Three Coulomb attractions of strengths 2, 6 and 3 between masses 2, 3 and 3

In the 3D continuum (ħ = 1), three particles with masses 2, 3 and 3 have
H = p₁²/4 + p₂²/6 + p₃²/6 − 2/r₁₂ − 6/r₁₃ − 3/r₂₃.
E is the bottom of the spectrum at zero total momentum, with no exchange symmetry imposed.

Final and intermediate bounds are rounded outwards (lower ones down, upper ones up), with their coefficients rounded in the safe direction and the minima after the result to the nearest. Gaps come from the printed bounds.

1. Pairs. If the momentum k is conjugate to a separation r, then ak² − g/r is a hydrogen atom, so at least −g²/(4a). A sum of such terms is at least the sum of their minima. If each particle splits its kinetic energy equally among its pairs, they get a = 5/24, 5/24, 1/6, and E ≥ −(4/(5/24) + 36/(5/24) + 9/(1/6))/4 = −61.5.

2. Pairs at zero total momentum. Each of these momenta is conjugate to its pair's separation, and is squared using p₁ + p₂ + p₃ = 0:
k₁₂ = 0.4p₁ − 0.6p₂, k₁₂² = 0.4p₁² + 0.6p₂² − 0.24p₃²
k₁₃ = 0.6p₁ − 0.4p₃, k₁₃² = 0.6p₁² − 0.24p₂² + 0.4p₃²
k₂₃ = 3p₂/4 − p₃/4, k₂₃² = −3p₁²/16 + 3p₂²/4 + p₃²/4
The kinetic energy is at least 0.159k₁₂² + 0.377k₁₃² + 0.215k₂₃², term by term:
p₁²: 0.4·0.159 + 0.6·0.377 − (3/16)·0.215 ≤ 1/4
p₂²: 0.6·0.159 − 0.24·0.377 + (3/4)·0.215 ≤ 1/6
p₃²: −0.24·0.159 + 0.4·0.377 + (1/4)·0.215 ≤ 1/6
So E ≥ −(4/0.159 + 36/0.377 + 9/0.215)/4 ≥ −40.63.

3. Local energy. The positive ψ = exp(−2.4r₁₂ − 7.2r₁₃ − 9r₂₃/2) cancels every 1/r, and by Barta's inequality E is at least the least value of
Hψ/ψ = −2.4 − 21.6 − 27/4 − 8.64·cos θ₁ − 3.6·cos θ₂ − 10.8·cos θ₃,
where θᵢ is the triangle's angle at i. With unit vectors eᵢ along the opposite sides, taken round the triangle, Σ wᵢ cos θᵢ = w₁w₂w₃(Σ 1/wᵢ² − |Σ eᵢ/wᵢ|²)/2. Here that vector's length is at least 5/18 − 5/54 − 25/216 ≥ 0, so the cosine terms are largest on a line with particle 2 in the middle, where they give 10.8 + 8.64 − 3.6 = 15.84. So E ≥ −46.59.

4. A trial state. Any state's mean energy bounds E from above. Put r₁₂ = x + y, r₁₃ = x + z, r₂₃ = y + z, with volume r₁₂r₁₃r₂₃ dx dy dz. For the weight exp(−αx − βy − γz), let Π = αβγ. In units of 1/Π³, the overlap (the integral of 1) is 2(α + β + γ)(αβ + αγ + βγ) − 4Π, and the integral of 1/r₁₂ is 2α²β² + (α + β + γ)Π. By parts, ψ = e^(−F) has ⟨p²⟩ = ⟨∇²F⟩/2. Take ψ = exp(−3r₁₂/2 − 7r₁₃/2 − 5r₂₃/2).
ψ² has (α, β, γ) = (10, 8, 12), Π = 960 and overlap 2·30·296 − 4·960 = 13920. 1/r₁₂ gives 2·80² + 28800 = 41600, 1/r₁₃ gives 2·120² + 28800 = 57600 and 1/r₂₃ gives 2·96² + 28800 = 47232.
Then p₁² gives (3/2)·41600 + (7/2)·57600 = 264000, p₂² gives (3/2)·41600 + (5/2)·47232 = 180480 and p₃² gives (7/2)·57600 + (5/2)·47232 = 319680. The kinetic energy is (1/4)·264000 + (1/6)·180480 + (1/6)·319680 = 149360 and the net attraction is 2·41600 + 6·57600 + 3·47232 = 570496.
Multiplying the exponents by λ gives ⟨H⟩ ≤ 10.730λ² − 40.983λ. At λ ≈ 1.910, E ≤ −40.983²/(4·10.730) ≤ −39.13.

Result: −40.63 ≤ E ≤ −39.13. Relative to the trial state's total binding, 39.13, the gaps are 57.2% (equal shares), 3.8% (tuned shares) and 19.1% (local energy). A large basis gives −39.20 (uncertified), 1.43 above the lower bound and 0.07 below the upper.

In the trial state at λ = 1.910, ⟨p₁²⟩ ≈ 69.188, ⟨p₂²⟩ ≈ 47.300 and ⟨p₃²⟩ ≈ 83.781. The pair terms of step 2 then average:
12: 0.159·35.948 − 2·5.7080 ≈ −5.70, against the minimum −6.29
13: 0.377·63.673 − 6·7.9034 ≈ −23.42, against the minimum −23.87
23: 0.215·43.448 − 3·6.4808 ≈ −10.10, against the minimum −10.47

Second case. Three particles with masses 2, 3 and 3 have
H = p₁²/4 + p₂²/6 + p₃²/6 − 3/r₁₂ − 4/r₁₃ − 1/r₂₃.

1. Pairs. If each particle splits its kinetic energy equally among its pairs, they get a = 5/24, 5/24, 1/6, and E ≥ −(9/(5/24) + 16/(5/24) + 1/(1/6))/4 = −31.5.

2. Pairs at zero total momentum.
k₁₂ = 3p₁/8 − 5p₂/8, k₁₂² = 3p₁²/8 + 5p₂²/8 − 15p₃²/64
k₁₃ = 0.45p₁ − 0.55p₃, k₁₃² = 0.45p₁² − 0.2475p₂² + 0.55p₃²
k₂₃ = 2p₂/3 − p₃/3, k₂₃² = −2p₁²/9 + 2p₂²/3 + p₃²/3
The kinetic energy is at least 0.295k₁₂² + 0.363k₁₃² + 0.108k₂₃², term by term:
p₁²: (3/8)·0.295 + 0.45·0.363 − (2/9)·0.108 ≤ 1/4
p₂²: (5/8)·0.295 − 0.2475·0.363 + (2/3)·0.108 ≤ 1/6
p₃²: −(15/64)·0.295 + 0.55·0.363 + (1/3)·0.108 ≤ 1/6
So E ≥ −(9/0.295 + 16/0.363 + 1/0.108)/4 ≥ −20.97.

3. Local energy. The positive ψ = exp(−3.6r₁₂ − 4.8r₁₃ − 3r₂₃/2) cancels every 1/r, and by Barta's inequality E is at least the least value of
Hψ/ψ = −5.4 − 9.6 − 3/4 − 8.64·cos θ₁ − 1.8·cos θ₂ − 2.4·cos θ₃,
where θᵢ is the triangle's angle at i. With unit vectors eᵢ along the opposite sides, taken round the triangle, Σ wᵢ cos θᵢ = w₁w₂w₃(Σ 1/wᵢ² − |Σ eᵢ/wᵢ|²)/2. Here that vector's length is at least 5/9 − 25/216 − 5/12 ≥ 0, so the cosine terms are largest on a line with particle 2 in the middle, where they give 8.64 + 2.4 − 1.8 = 9.24. So E ≥ −24.99.

4. A trial state. Take ψ = exp(−2r₁₂ − 5r₁₃/2 − 3r₂₃/2).
ψ² has (α, β, γ) = (9, 7, 8), Π = 504 and overlap 2·24·191 − 4·504 = 7152. 1/r₁₂ gives 2·63² + 12096 = 20034, 1/r₁₃ gives 2·72² + 12096 = 22464 and 1/r₂₃ gives 2·56² + 12096 = 18368.
Then p₁² gives 2·20034 + (5/2)·22464 = 96228, p₂² gives 2·20034 + (3/2)·18368 = 67620 and p₃² gives (5/2)·22464 + (3/2)·18368 = 83712. The kinetic energy is (1/4)·96228 + (1/6)·67620 + (1/6)·83712 = 49279 and the net attraction is 3·20034 + 4·22464 + 18368 = 168326.
Multiplying the exponents by λ gives ⟨H⟩ ≤ 6.8903λ² − 23.535λ. At λ ≈ 1.708, E ≤ −23.535²/(4·6.8903) ≤ −20.09.

Result: −20.97 ≤ E ≤ −20.09. Relative to the trial state's total binding, 20.09, the gaps are 56.8% (equal shares), 4.4% (tuned shares) and 24.4% (local energy). A large basis gives −20.19 (uncertified).

Since ⟨k²⟩ ≥ ⟨1/r⟩², step 2 also shows that the true ground state has Σ a(⟨1/r⟩ − g/(2a))² ≤ 20.97 − 20.09 = 0.88. Hence
⟨1/r₁₂⟩ lies within √(0.88/0.295) of 3/(2·0.295), so between 3.35 and 6.82; the trial state has 4.78.
⟨1/r₁₃⟩ lies within √(0.88/0.363) of 4/(2·0.363), so between 3.95 and 7.07; the trial state has 5.36.
⟨1/r₂₃⟩ lies within √(0.88/0.108) of 1/(2·0.108), so between 1.77 and 7.49; the trial state has 4.39.